Weighted clusters for the mixed-spin (1, 1/2) Heisenberg model on a 3/8-depleted simple cubic lattice, J = (1, 0.2)

Spins 1 (A sites) and 1/2 (B sites) sit on an infinite simple cubic lattice with 3/8 of its sites removed. Its 3D cell has five sites (A, B1 to B4), and B2(1,0,0) is B2 shifted by (1,0,0) cells. Each cell's eight bonds form two symmetry classes:
class 1, J₁ = 1: B1–B2, B1–B2(1,0,0), B3–B4, B3–B4(−1,0,0) (making chains)
class 2, J₂ = 0.2: A–B1, A–B2(0,−1,0), A–B3, A–B4(0,0,1) (making four-arm stars)
H = Σ J Sᵢ·Sⱼ counts each bond once, with ħ = 1. Bound the ground-state energy per site, e.

Bounds are rounded outwards (lower ones down, upper ones up). Gaps and percentages come from the printed numbers.

Let c₁, c₂ be the means of ⟨S·S⟩ over each class. Then e = 0.8 c₁ + 0.16 c₂. Adding angular momenta shows 2c₁ ≥ −1 on a two-arm star (B1, B2, B2(1,0,0)) and 2c₁ + c₂ ≥ −3/2 on a three-arm star (B1, B2, B2(1,0,0), A). Multiplying by 0.24 and 0.16 and summing gives e ≥ −0.4800.

Any state bounds e from above. These repeat a unit along the given cell vectors, perhaps with commuting or disjoint gates on top, so that interval arithmetic can evaluate them on the infinite lattice.
optimized unit | repeated by | e ≤
ten unentangled spins | (1,1,1) (1,0,0) (0,1,−1) | −0.28 + 10⁻⁶
ten spins with 16 commuting gates exp(−iθSᶻSᶻ), one a bond, in local axes | (1,1,1) (1,0,0) (0,1,−1) | −0.3923
one 14-site and one 6-site cluster | (2,0,0) (1,1,1) (0,1,−1) | −0.3761
one 14-site and one 6-site cluster joined by four 4-site gates | (2,0,0) (1,1,1) (0,1,−1) | −0.4015

For Anderson's cluster bound, spread one cell's total couplings, 4 for c₁ and 0.8 for c₂, over the matching terms in a cluster, to make an operator W. Averaged over its symmetry copies, ⟨W⟩ = 5e in the ground state, so e ≥ λ/5 for its lowest eigenvalue λ. The weights can be tuned, and other terms added with weights that cancel over equivalent places, since neither changes that average. These are six of 42 clusters tried with tuned weights, each the best trade-off of bound and simplicity in its size range, except VI, picked as a weaker contrast:
I, B1 with its three neighbours: B1, A, B2, B2(1,0,0)
II, B1 with its three neighbours and two further sites: B1, A, B2, B2(1,0,0), B1(1,0,0), B1(−1,0,0)
III, B1 with its three neighbours and four further sites: B1, A, B2, B2(1,0,0), A(0,1,0), A(1,1,0), B1(1,0,0), B1(−1,0,0)
IV, B1 with its three neighbours and seven further sites: B1, A, B2(0,−1,0), B2, B2(1,0,0), A(0,1,0), A(1,1,0), B1(1,0,0), B1(−1,0,0), B2(−1,0,0), B2(2,0,0)
V, B1 with its three neighbours and nine further sites: B1, A, B2(0,−1,0), B2, B2(1,0,0), A(0,1,0), A(1,1,0), B3, B4(0,0,1), B1(1,0,0), B1(−1,0,0), B2(−1,0,0), B2(2,0,0)
VI, A with its four neighbours and eight further sites: A, B1, B3, B2(0,−1,0), B4(0,0,1), B2, B4, B1(0,−1,0), B2(1,0,0), B3(0,0,1), B4(−1,0,0), B1(−1,−1,0), B3(1,0,1)

The table has certified lower bounds on e, with the number of free weights in brackets. The gap is from a row's best bound to the best trial state's energy, relative to that energy's magnitude, 0.4015.
cluster | sites | bonds by class | equal weights | tuned weights | added pair terms | added four-site terms | gap | seconds
I | 4 | 2+1 | −0.4505 | none free | none free | none free | 12% | <0.1
II | 6 | 4+1 | −0.5057 | −0.4421 (1) | −0.4418 (2) | none free | 10% | <0.1
III | 8 | 4+3 | −0.4471 | −0.4289 (2) | −0.4204 (6) | −0.4203 (24) | 4.7% | 0.2
IV | 11 | 6+4 | −0.4712 | −0.4244 (4) | −0.4199 (13) | −0.4194 (109) | 4.5% | 42
V | 13 | 6+6 | −0.4726 | −0.4238 (5) | −0.4190 (16) | not run | 4.4% | 5
VI | 13 | 8+4 | −0.4484 | none free | none free | none free | 12% | 0.2
On V, tuned weights close 69% of the gap from −0.4726 and added pair terms 6.8%. The 11 sites of IV beat the 13 of VI by 0.029.

Number the sites of IV from 1 to 11. Each row's terms share its weight evenly.
for | terms | equal weight | mean in a ground state of that W | tuned weight
c₁ | 1–4, 1–5 | 4/3 | −0.404 | 2.44
c₁ | 4–9, 5–8 | 4/3 | −0.298 | 1.3
c₁ | 8–11, 9–10 | 4/3 | −0.648 | 0.26
c₂ | 1–2 | 0.2 | −0.502 | 0.27
c₂ | 2–3 | 0.2 | −0.988 | 0.02
c₂ | 4–6, 5–7 | 0.4 | −0.645 | 0.51
Equal weights let c₁ be −0.648 on 8–11 but −0.298 on the equivalent 4–9. Tuning gives these two terms the weights 0.13 and 0.65, and both means become −0.426 in a mixture of the tuned W's lowest states. For total Sᶻ = 0, 1, 2, 3, 4, W's lowest levels are −2.1223, −2.1223, −2.0870, −2.0307, −1.9452, and no other sector goes below the least of them. With these rounded weights, interval Cholesky factorization proves W ≥ −2.1224, so e ≥ −0.4245. The table's −0.4244 comes from a separate certificate, with the weights tuned to seven decimals.

That optimum still tells apart operators that the lattice makes equivalent. Added terms equalize the set below, the best of up to four tried, using two of the nine further free weights.
added terms | mean beforehand | weight
S·S on 2–8, 2–9 | −0.508 | −0.12
S·S on 4–7, 5–6 | −0.365 | 0.2
S·S on 6–10, 7–11 | −0.674 | −0.08
The six earlier weights are now 2.41, 1.42, 0.17, 0.23, 0, 0.57. With this rounding, W ≥ −2.1008, so e ≥ −0.4202, a gain of 0.0043. The table's −0.4199 comes from a separate certificate, with all 13 free weights tuned to seven decimals.

The best lower bound is the table's entry for V with added pair terms, whose certificate isn't printed. So −0.4190 ≤ e ≤ −0.4015, which is 0.1215 to 0.1390 below the unentangled state's −0.28. Quantum Monte Carlo on 1080 sites at temperature 1/20 gives an uncertified −0.4078 ± 0.0001, 64% of the way from the lower bound to the upper.
uncertified mean | optimum of cluster V | best trial state | difference × coefficient in e
c₁ | −0.4271 | −0.4223 | 0.0038
c₂ | −0.4826 | −0.3982 | 0.0135
The last column adds up to 0.0173, which differs from cluster V's gap of 0.0175 owing to rounding.

Retuning cluster IV, without added terms, at other values of J₂ gives these bounds, beside its uncertified means:
J₂ | e ≥ | c₁ | c₂
−0.4 | −0.4751 | −0.42 | 0.43
−0.2 | −0.4103 | −0.44 | 0.37
0 | −0.3652 | −0.46 | −0.001
0.4 | −0.5210 | −0.38 | −0.67
0.6 | −0.6366 | −0.33 | −0.77
1 | −0.9037 | −0.24 | −0.89
Used as a trial state at another J₂, the original ground state has energy e + (0.8 c₂)(J₂ − 0.2), which can't be below that row's bound. Since e ≤ −0.4015, J₂ = 0.6 gives c₂ ≥ (−0.6366 + 0.4015)/0.32 ≥ −0.735 and J₂ = 0 gives c₂ ≤ (−0.3652 + 0.4015)/(−0.16) ≤ −0.226.